Five strictly correlated electrons in a row of three model atoms

On a continuous line, the density ρ is a sum of normalized peaks, with weights 3 for exp(−2|x|), 1 for exp(−|x − 5|) and 1 for exp(−|x − 10|). Pairs at distance d repel with w = 1/d − 1/√(d² + 16). V is the least mean repulsion of any plan, a joint distribution of the five positions with density ρ.

Bounds on the repulsion are rounded outwards (lower ones down, upper ones up), but the terms of a sum to the nearest. Gaps come from the printed numbers.

Let N(x) be the mean number to the left of x. For falling, convex w, Seidl's plan is optimal (Colombo, De Pascale and Di Marino): draw t uniformly from (0, 1), and put the electrons where N(x) = t, t + 1, t + 2, t + 3 and t + 4. It keeps the count in every interval as steady as whole numbers allow. Here the electrons' territories meet at x = −0.20, 0.20, 2.03 and 7.50.

To bound its energy, cut t into K equal slices. Since w is convex, a pair's mean repulsion in a slice is at least w at its mean distance (Jensen), and at most the chord of w there, drawn across all distances that the positions' ranges allow (w at the least, if they are unbounded). For K = 5, with the chords from unrounded positions:
t | ranges of the positions | mean positions | repulsion ≥ | ≤
0 to 0.2 | −∞ to −1.01, −0.20 to −0.11, 0.20 to 0.31, 2.03 to 4.08, 7.50 to 9.12 | −1.514, −0.157, 0.254, 3.270, 8.453 | 0.500 + 0.337 + 0.049 + 0.007 + 2.184 + 0.102 + 0.011 + 0.132 + 0.012 + 0.040 ≥ 3.37 | 4.47
0.2 to 0.4 | −1.01 to −0.66, −0.11 to −0.04, 0.31 to 0.45, 4.08 to 4.77, 9.12 to 9.79 | −0.82, −0.07, 0.38, 4.46, 9.49 | 1.088 + 0.594 + 0.038 + 0.007 + 1.974 + 0.055 + 0.008 + 0.070 + 0.009 + 0.043 ≥ 3.88 | 4.18
0.4 to 0.6 | −0.66 to −0.46, −0.04 to 0.03, 0.45 to 0.65, 4.77 to 5.21, 9.79 to 10.23 | −0.555, −0.001, 0.547, 4.993, 10.008 | 1.557 + 0.666 + 0.034 + 0.006 + 1.577 + 0.044 + 0.007 + 0.058 + 0.008 + 0.044 ≥ 4.00 | 4.27
0.6 to 0.8 | −0.46 to −0.32, 0.03 to 0.11, 0.65 to 0.99, 5.21 to 5.88, 10.23 to 10.92 | −0.384, 0.071, 0.801, 5.510, 10.537 | 1.949 + 0.604 + 0.029 + 0.006 + 1.124 + 0.036 + 0.006 + 0.051 + 0.008 + 0.043 ≥ 3.85 | 4.14
0.8 to 1 | −0.32 to −0.20, 0.11 to 0.20, 0.99 to 2.03, 5.88 to 7.50, 10.92 to ∞ | −0.26, 0.15, 1.36, 6.55, 11.92 | 2.190 + 0.386 + 0.020 + 0.004 + 0.587 + 0.024 + 0.005 + 0.040 + 0.006 + 0.037 ≥ 3.29 | 3.77

Averaging over the slices, with the last upper bound standing for V in gap/V:
K | V ≥ | V ≤ | gap/V | time
1 | 3.11 | no bound | – | 0.01 s
2 | 3.51 | 6.75 | 87% | 0.02 s
5 | 3.678 | 4.166 | 13% | 0.04 s
20 | 3.725 | 3.763 | 1.0% | 0.1 s
100 | 3.72939 | 3.73177 | 0.064% | 0.6 s
500 | 3.729682 | 3.729877 | 0.0052% | 3 s

The dual certificate is the Kantorovich potential u, whose slope at x is the leftward force from the other electrons when one is at x. With u(−∞) = 0, uncertified and from unrounded positions:
x | ρ | N(x) | the others | u′ | u
−2 | 0.055 | 0.028 | −0.2, 0.2, 2.4, 7.8 | 0.50 | 0.64
−1 | 0.41 | 0.204 | −0.1, 0.3, 4.1, 9.1 | 1.84 | 1.61
0 | 3.0 | 1.503 | −0.5, 0.5, 5.0, 10.0 | 0.04 | 5.54
1 | 0.42 | 2.806 | −0.3, 0.1, 5.9, 11.0 | −1.80 | 1.68
2 | 0.080 | 2.998 | −0.2, 0.2, 7.5, 15.3 | −0.45 | 0.75
3 | 0.076 | 3.064 | −1.6, −0.2, 0.2, 8.2 | −0.19 | 0.44
4 | 0.19 | 3.185 | −1.1, −0.1, 0.3, 9.1 | −0.09 | 0.31
5 | 0.50 | 3.503 | −0.5, 0.0, 0.5, 10.0 | −0.04 | 0.24
6 | 0.19 | 3.825 | −0.3, 0.1, 1.0, 11.1 | −0.02 | 0.21
7 | 0.093 | 3.957 | −0.2, 0.2, 1.6, 12.5 | −0.01 | 0.19
8 | 0.093 | 4.043 | −1.8, −0.2, 0.2, 2.7 | −0.03 | 0.17
9 | 0.19 | 4.175 | −1.1, −0.1, 0.3, 3.9 | −0.03 | 0.14
10 | 0.50 | 4.497 | −0.6, 0.0, 0.5, 5.0 | −0.03 | 0.11
11 | 0.19 | 4.815 | −0.3, 0.1, 1.0, 5.9 | −0.03 | 0.09
12 | 0.068 | 4.932 | −0.2, 0.2, 1.4, 6.7 | −0.02 | 0.06
13 | 0.025 | 4.975 | −0.2, 0.2, 1.8, 7.2 | −0.02 | 0.05

Moving the peaks, with their shapes fixed (K = 200):
centres | V ≥ | V ≤
0, 2.5, 5 | 4.69064 | 4.69157
0, 3.75, 7.5 | 4.00030 | 4.00113
0, 7.5, 15 | 3.55517 | 3.55596
0, 10, 20 | 3.50908 | 3.50997